Spin-1 Ising chain, with J₁, J₂, K₁, L, W and D

An infinite chain has spins S = 0 or ±1. The energy is the sum over i of w = J₁Sᵢ₋₁Sᵢ + J₂Sᵢ₋₂Sᵢ + K₁Sᵢ₋₁²Sᵢ² + LSᵢ₋₂Sᵢ₋₁²Sᵢ + WSᵢ₋₂Sᵢ₋₁Sᵢ + DSᵢ². Bound the least energy per site, E₀, over all sequences, for (J₁, J₂, K₁, L, W, D) = (2, 1, −1, 1, 1, 1), (3, 4, 2, −3, 2, −1) and (4, 3, 5, 1, 2, −4).

A sequence is a walk v → v′ on 9 states, the last two symbols, and w(x) is the cost of appending x. For any function u, u(v′) − u(v) telescopes, so E₀ ≥ min [w + u(v′) − u(v)] over all steps. Any cycle's mean cost is an upper bound, and the best u reaches the minimum mean cycle.

For (2, 1, −1, 1, 1, 1), no step is cheaper than appending − to ++, so E₀ ≥ −2 − 1 − 1 − 1 − 1 + 1 = −5. Let fₖ(v) = min [w + fₖ₋₁(v′)], with f₀ = 0, be the least cost of k steps from v.

v | w(+) | w(0) | w(−) | f₁ | f₂ | f₃ | f₄
++ | 5 | 0 | −5 | −5 | −6 | −7 | −12
+0 | 2 | 0 | 0 | 0 | −2 | −3 | −8
+− | −1 | 0 | 1 | −1 | −2 | −7 | −8
0+ | 2 | 0 | −2 | −2 | −3 | −4 | −9
00 | 1 | 0 | 1 | 0 | −1 | −2 | −7
0− | −2 | 0 | 2 | −2 | −3 | −8 | −9
−+ | −1 | 0 | 1 | −1 | −6 | −7 | −8
−0 | 0 | 0 | 2 | 0 | −2 | −3 | −6
−− | −3 | 0 | 3 | −3 | −4 | −9 | −10

Cutting the walk into free pieces of k steps gives E₀ ≥ min fₖ/k = −5, −3, −3, −3. Karp's algorithm finds the cycle (++−), which gives E₀ ≤ −7/3, leaving gaps of 36%, 9.1%, 9.1%, 9.1%. Gaps are relative to the full range of the energy per site, from the minimum to the maximum mean cycle, 22/3. Take u = min [fₖ + (7/3)k] over k = 0 to 4. Then no excess Δ = w + u(v′) − u(v) + 7/3 is negative:

v | u | Δ(+) | Δ(0) | Δ(−)
++ | −8/3 | 22/3 | 5 | 0
+0 | 0 | 13/3 | 7/3 | 4/3
+− | 0 | 0 | 7/3 | 4/3
0+ | 0 | 5/3 | 7/3 | 1/3
00 | 0 | 10/3 | 7/3 | 7/3
0− | −1 | 0 | 10/3 | 10/3
−+ | −4/3 | 0 | 11/3 | 14/3
−0 | 0 | 7/3 | 7/3 | 10/3
−− | −2 | 0 | 13/3 | 16/3

Δ vanishes along +− → −+ → ++ → +−, which repeats (++−), so E₀ = (3K₁ + 3D − J₁ − J₂ − L − 3W)/3 = −7/3. No other cycle ties. A cheapest fault, …(++−) −++− (++−)…, pays 4/3 on +− → −−. Now vary K₁ alone. As E₀ is concave, certificates at the crossings and limits (not shown) prove the whole table.

a ground state | E₀ | range
(++−) | (3K₁ − 4)/3 | K₁ ≤ 13/12
(++−0+0−) | (3K₁ − 5)/7 | 13/12 ≤ K₁ ≤ 5/3
(0) | 0 | K₁ ≥ 5/3

For (3, 4, 2, −3, 2, −1), no step is cheaper than appending − to ++, so E₀ ≥ −3 − 4 + 2 + 3 − 2 − 1 = −5.

v | w(+) | w(0) | w(−) | f₁ | f₂ | f₃ | f₄
++ | 7 | 0 | −5 | −5 | −8 | −10 | −13
+0 | 3 | 0 | −5 | −5 | −7 | −10 | −12
+− | −3 | 0 | 5 | −3 | −5 | −8 | −10
0+ | 4 | 0 | −2 | −2 | −5 | −7 | −10
00 | −1 | 0 | −1 | −1 | −3 | −6 | −8
0− | −2 | 0 | 4 | −2 | −5 | −7 | −10
−+ | 1 | 0 | 1 | 0 | −5 | −7 | −10
−0 | −5 | 0 | 3 | −5 | −7 | −10 | −12
−− | −1 | 0 | 3 | −1 | −5 | −7 | −10

So E₀ ≥ min fₖ/k = −5, −4, −10/3, −13/4. Karp's algorithm finds the cycle (+0−0), which gives E₀ ≤ −5/2, leaving gaps of 26%, 16%, 8.8%, 7.9%. Gaps are relative to the full range, 19/2. Take u = min [fₖ + (5/2)k] over k = 0 to 4. Then no excess Δ = w + u(v′) − u(v) + 5/2 is negative:

v | u | Δ(+) | Δ(0) | Δ(−)
++ | −3 | 19/2 | 3 | 0
+0 | −5/2 | 8 | 5 | 0
+− | −1/2 | 0 | 1/2 | 8
0+ | 0 | 7/2 | 0 | 0
00 | 0 | 3/2 | 5/2 | 3/2
0− | 0 | 1/2 | 0 | 13/2
−+ | 0 | 1/2 | 0 | 3
−0 | −5/2 | 0 | 5 | 8
−− | 0 | 3/2 | 0 | 11/2

Δ vanishes along −0 → 0+ → +0 → 0− → −0, which repeats (+0−0), so E₀ = (D − J₂)/2 = −5/2. Other cycles, such as (+0−0+−), have no excess either. In all, 7 steps on 6 states lie on such cycles. The largest eigenvalue of their adjacency matrix is the root 1.1510 of x⁶ − x² − 1, whose logarithm, 0.141, is the residual entropy per site. Now vary D alone.

a ground state | E₀ | range
(++−) | (3D − 4)/3 | D ≤ −3/2
(+0−0+−) | (4D − 11)/6 | −3/2 ≤ D ≤ −1
(+0−0) | (D − 4)/2 | −1 ≤ D ≤ 4
(0) | 0 | D ≥ 4

For (4, 3, 5, 1, 2, −4), no step is cheaper than appending − to ++, so E₀ ≥ −4 − 3 + 5 − 1 − 2 − 4 = −9.

v | w(+) | w(0) | w(−) | f₁ | f₂ | f₃ | f₄ | f₅ | f₆
++ | 11 | 0 | −9 | −9 | −10 | −16 | −20 | −23 | −27
+0 | −1 | 0 | −7 | −7 | −10 | −14 | −20 | −21 | −27
+− | −1 | 0 | 3 | −1 | −7 | −11 | −14 | −18 | −22
0+ | 5 | 0 | −3 | −3 | −7 | −10 | −14 | −20 | −21
00 | −4 | 0 | −4 | −4 | −7 | −11 | −17 | −18 | −24
0− | −3 | 0 | 5 | −3 | −7 | −13 | −14 | −20 | −24
−+ | −1 | 0 | 3 | −1 | −10 | −11 | −17 | −21 | −24
−0 | −7 | 0 | −1 | −7 | −10 | −14 | −17 | −21 | −27
−− | −5 | 0 | 7 | −5 | −7 | −15 | −16 | −22 | −26

So E₀ ≥ min fₖ/k = −9, −5, −16/3, −5, −23/5, −9/2. Karp's algorithm finds the cycle (++−0+0−), which gives E₀ ≤ −27/7, leaving gaps of 35%, 7.7%, 9.9%, 7.7%, 5.0%, 4.3%. Gaps are relative to the full range, 104/7. Take u = min [fₖ + (27/7)k] over k = 0 to 6. Then no excess Δ = w + u(v′) − u(v) + 27/7 is negative:

v | u | Δ(+) | Δ(0) | Δ(−)
++ | −36/7 | 104/7 | 31/7 | 0
+0 | −32/7 | 47/7 | 48/7 | 0
+− | 0 | 4/7 | 0 | 24/7
0+ | −5/7 | 31/7 | 0 | 11/7
00 | −11/7 | 5/7 | 27/7 | 0
0− | −10/7 | 0 | 10/7 | 48/7
−+ | −16/7 | 0 | 11/7 | 64/7
−0 | −27/7 | 0 | 43/7 | 37/7
−− | −24/7 | 0 | 24/7 | 76/7

Δ vanishes along 0− → −+ → ++ → +− → −0 → 0+ → +0 → 0−, which repeats (++−0+0−), so E₀ = (3K₁ + 5D − J₁ − 4J₂ − 2L − 2W)/7 = −27/7. No other cycle ties. A cheapest fault, …(++−0+0−) ++−++−0+0− (++−0+0−)…, pays 4/7 on +− → −+. Now vary J₂ alone.

a ground state | E₀ | range
(+−) | J₂ − 2 | J₂ ≤ −3/2
(+0+−) | (2J₂ − 11)/4 | −3/2 ≤ J₂ ≤ 1/10
(++−) | (−8 − J₂)/3 | 1/10 ≤ J₂ ≤ 11/5
(++−0+0−) | (−15 − 4J₂)/7 | 11/5 ≤ J₂ ≤ 5
(++−−) | −J₂ | J₂ ≥ 5